Metropolis dynamics of a binary source with two bits of memory

A doubly infinite stationary sequence of bits continues with a 1 after 00, 01, 10 and 11 with probabilities 1/4, 2/3, 3/4 and 1/2. Each site flips at the rate min(1, new probability/old probability). Bound the generator's gap Δ in equilibrium.

All bounds are rounded outwards (lower ones down, upper ones up), and the certificate's g − Σa is rounded down. The percentage width comes from the printed bounds.

Minus the generator is H = Σhᵢ, where hᵢ flips site i (the dot), and is a projector times the sum g of its two rates:
context | 0 → 1 | 1 → 0 | g
00·00 | 4/81 | 1 | 85/81
00·01 10·00 | 4/9 | 1 | 13/9
00·10 01·00 | 1 | 3/4 | 7/4
00·11 11·00 | 2/3 | 1 | 5/3
01·01 10·10 | 1 | 1/12 | 13/12
01·10 | 1 | 1/2 | 3/2
01·11 11·10 | 1 | 1 | 2
10·01 | 1 | 1/4 | 5/4
10·11 11·01 | 1 | 1/6 | 7/6
11·11 | 1/2 | 1 | 3/2

Path coupling gives Δ ≥ κ if a one-site difference between two copies always heals faster, by κ, than it spreads. It spreads to a neighbour at the difference of that neighbour's two flip rates. The worst contexts, one for each net rate:
context | healing rate | spreading rates at offsets −2,−1,1,2 | net
0110·1011 | 13/12 | 2/3, 1/2, 11/12, 1/2 | −3/2
0000·0000 | 85/81 | 32/81, 77/81, 77/81, 32/81 | −133/81
1101·0111 | 13/12 | 1/2, 11/12, 1/2, 5/6 | −5/3
0000·0001 | 85/81 | 32/81, 77/81, 77/81, 5/9 | −146/81
1000·0001 | 85/81 | 5/9, 77/81, 77/81, 5/9 | −53/27
So it fails.

On 2 free sites (in parentheses) between fixed ones, the slowest blocks of H are
00(00,01,10,11)00: [[32,−16,−16,0], [−324,648,0,−324], [−324,0,648,−324], [0,−243,−243,486]]/324, characteristic polynomial x(x − 2)(162x² − 583x + 283), eigenvalues 0, 0.578, 2, 3.02
00(00,01,10,11)01 (and 1 more with this spectrum): [[160,−144,−16,0], [−324,648,0,−324], [−324,0,648,−324], [0,−243,−27,270]]/324, characteristic polynomial x(x − 2)(486x² − 1617x + 845), eigenvalues 0, 0.649, 2, 2.68
01(00,01,10,11)11 (and 1 more with this spectrum): [[24,−12,−12,0], [−2,14,0,−12], [−1,0,7,−6], [0,−12,−12,24]]/12, eigenvalues 0, 5/6, 2, 35/12
10(00,01,10,11)01: [[32,−16,−16,0], [−36,72,0,−36], [−36,0,72,−36], [0,−3,−3,6]]/36, characteristic polynomial x(x − 2)(54x² − 165x + 65), eigenvalues 0, (55 − √1465)/36, 2, (55 + √1465)/36
11(00,01,10,11)11: [[12,−6,−6,0], [−1,4,0,−3], [−1,0,4,−3], [0,−6,−6,12]]/6, eigenvalues 0, 2/3, 2, 8/3

On 3 free sites, the slowest blocks of H are
00(000,001,010,011,100,101,110,111)00: [[48,−16,−16,0,−16,0,0,0], [−324,792,0,−324,0,−144,0,0], [−324,0,972,−324,0,0,−324,0], [0,−243,−243,702,0,0,0,−216], [−324,0,0,0,792,−144,−324,0], [0,−324,0,0,−324,972,0,−324], [0,0,−243,0,−243,0,702,−216], [0,0,0,−324,0,−162,−324,810]]/324, eigenvalues 0, 0.450, (83 − √997)/36, 2.04, 2.56, …
00(000,001,010,011,100,101,110,111)01 (and 1 more with this spectrum): [[176,−144,−16,0,−16,0,0,0], [−324,792,0,−324,0,−144,0,0], [−324,0,972,−324,0,0,−324,0], [0,−243,−27,486,0,0,0,−216], [−324,0,0,0,972,−324,−324,0], [0,−324,0,0,−81,729,0,−324], [0,0,−243,0,−243,0,810,−324], [0,0,0,−324,0,−162,−54,540]]/324, eigenvalues 0, 0.553, 1.46, 1.88, 2.20, …

A short certificate, checked exactly, is M = 0.5{h₁,h₂} + 0.5{h₂,h₃} + {h₁,h₃} + ΣᵢΣ_P aᵢ(P) g(P) Pᵢ ≥ 0, where h = Σg(P) P, with one projector P for each context:
context | g | a₁, a₂, a₃ | g − Σa
00·00 | 85/81 | 0.25, 0.4, 0.26 | 0.139
00·01 | 13/9 | 0.7, 0.15, 0.46 | 0.134
00·10 | 7/4 | 0.61, 0.95, 0.06 | 0.13
00·11 | 5/3 | 1, 0.3, 0.23 | 0.136
01·00 | 7/4 | 0.05, 0.95, 0.62 | 0.13
01·01 | 13/12 | −0.1, 0.8, 0.25 | 0.133
01·10 | 3/2 | 0.6, 0.2, 0.57 | 0.13
01·11 | 2 | 0.7, 0.7, 0.47 | 0.13
10·00 | 13/9 | 0.45, 0.2, 0.66 | 0.134
10·01 | 5/4 | 0.7, −0.28, 0.7 | 0.13
10·10 | 13/12 | 0.2, 0.8, −0.05 | 0.133
10·11 | 7/6 | 0.95, −0.1, 0.18 | 0.136
11·00 | 5/3 | 0.2, 0.3, 1.03 | 0.136
11·01 | 7/6 | 0.2, −0.1, 0.93 | 0.136
11·10 | 2 | 0.4, 0.7, 0.77 | 0.13
11·11 | 3/2 | 0.3, 0.75, 0.32 | 0.13
The anticommutators have total weight 1 at each distance up to 2, as in H², and farther terms commute and have products ≥ 0. So the translates of M add up to at most H² − 0.13H, and Δ ≥ 0.13.

The transfer matrix on 00, 01, 10, 11 is [[9,3,0,0], [0,0,4,8], [3,9,0,0], [0,0,6,6]]/12. From (x − 1)(24x³ − 6x² − 3x − 2) = 0 its top eigenvalue is 1, with left vector (3, 3, 3, 4) and right (1, 1, 1, 1). So P(000) = 9/52, P(001) = 3/52, P(010) = 1/13, P(011) = 2/13, P(100) = 3/52, P(101) = 9/52, P(110) = 2/13, P(111) = 2/13.

Upper bounds. A test function Σₓe^(ikx)uₓ gives Δ ≤ f/S, its Dirichlet form over its variance, per site. Below, [w] is 1 where the string w occurs and 0 elsewhere. For u = [00] at k = 0, f sums probability × rate × |change|² over one direction of each move that contributes: 00(1→0)0 1/52 × 1 × 4; 00(1→0)10 1/52 × 3/4 × 1; 00(1→0)11 1/52 × 1 × 1; 10(1→0)00 3/208 × 1 × 4; 10(1→0)01 9/208 × 1/4 × 4; 10(1→0)10 3/52 × 1/12 × 1; 10(1→0)11 3/52 × 1/6 × 1; 01(1→0)00 1/52 × 3/4 × 1; 01(1→0)01 3/52 × 1/12 × 1; 11(1→0)00 1/52 × 1 × 1; 11(1→0)01 3/52 × 1/6 × 1. S is the Fourier sum of the covariances at all distances, and both come from unrounded values. The best few distinct bounds from each length of string, with k the best multiple of π/2 or π/3 for each u:
u | mean | covariance at distance 0, 1, … | k | S | f | Δ ≤
[0] | 6/13 | 42/169, 3/169, 25/676 | 0 | 1122/2197 | 229/832 | 0.539
[00] | 3/13 | 30/169, 81/676, 207/2704 | 0 | 1860/2197 | 57/208 | 0.324
[11] | 4/13 | 36/169, 10/169, −3/169 | 2π/3 | 1908/9217 | 3/13 | 709/636
[000] | 9/52 | 387/2704, 135/1352, 729/10816 | 0 | 0.719 | 197/832 | 0.330
[101] | 9/52 | 387/2704, −81/2704, 9/676 | 2π/3 | 0.184 | 13/64 | 1.11
[0000] | 27/208 | 0.113, 0.0805, 0.0562, 0.0379 | 0 | 0.598 | 341/1664 | 0.343
Optimizing u on 3, 4, 5, 7, 9 sites (4, 8, 16, 64, 256 parameters, 0.4 s) gives Δ ≤ 0.307, 0.294, 0.290, 0.286, 0.285 at k = 0.

Lower bounds. Let εₘ be the least nonzero level of m consecutive terms with the worst fixed boundary. Terms more than 2 apart commute, so their products are ≥ 0, and ‖h‖ ≤ 2. Squaring the block and adding its translates, as Knabe did, then gives Δ ≥ (mεₘ − 2² × 2)/(m − 2), which no length below makes positive. More flexibly, a semidefinite program makes Σᵢⱼhᵢhⱼ/(m − |i − j|) − γΣhᵢ/m + Y⊗1 − 1⊗Y ≥ 0 on the block, where Y acts on the excited states of m − 1 terms, within each class of strings that they connect. Over all translates Y cancels and only distant products are missing, so H² ≥ γH and Δ ≥ γ.
m | largest matrix | εₘ ≥ | that boundary | unknowns in Y | γ | seconds
3 | 8 | 0.4495 | 00…00 | 96 | 0.154 | 0.06
4 | 16 | 0.3767 | 00…00 | 448 | 0.197 | 0.1
5 | 32 | 0.3327 | 00…00 | 1920 | 0.222 | 3
6 | 64 | 0.3066 | 00…00 | 7936 | 0.243 | 97
7 | 128 | 0.2907 | 00…00 | – | not run | 0.2
8 | 256 | 0.2811 | 00…00 | – | not run | 0.7

What mattered at m = 5. Each version of that inequality is limited by a worst block state (uncertified), whose products at distance 0, 1, … add up to about the best γ, in units of its energy. With Y = 0 it has 13.0, 23.5, 27.0, 23.5, 13.0% of its energy on successive terms, whereas Y forces equal shares.
version | % of its energy in the leading contexts | products by distance | γ
Y = 0 | 00·00: 58, 00·10: 10, 01·00: 10, 00·01: 8, the rest: 14 | 1.2855, −0.8687, −0.4193, 0.0088, 0.0017 | 0.00795
no products beyond distance 2 | 00·00: 54, 00·01: 10, 10·00: 10, 00·10: 9, the rest: 17 | 1.298, −0.734, −0.407 | 0.156
full | 00·00: 40, 00·01: 14, 10·00: 14, 00·10: 9, the rest: 23 | 1.355, −0.676, −0.498, 0.026, 0.015 | 0.222

So 0.243 ≤ Δ ≤ 0.285, a width of 15% of the upper bound.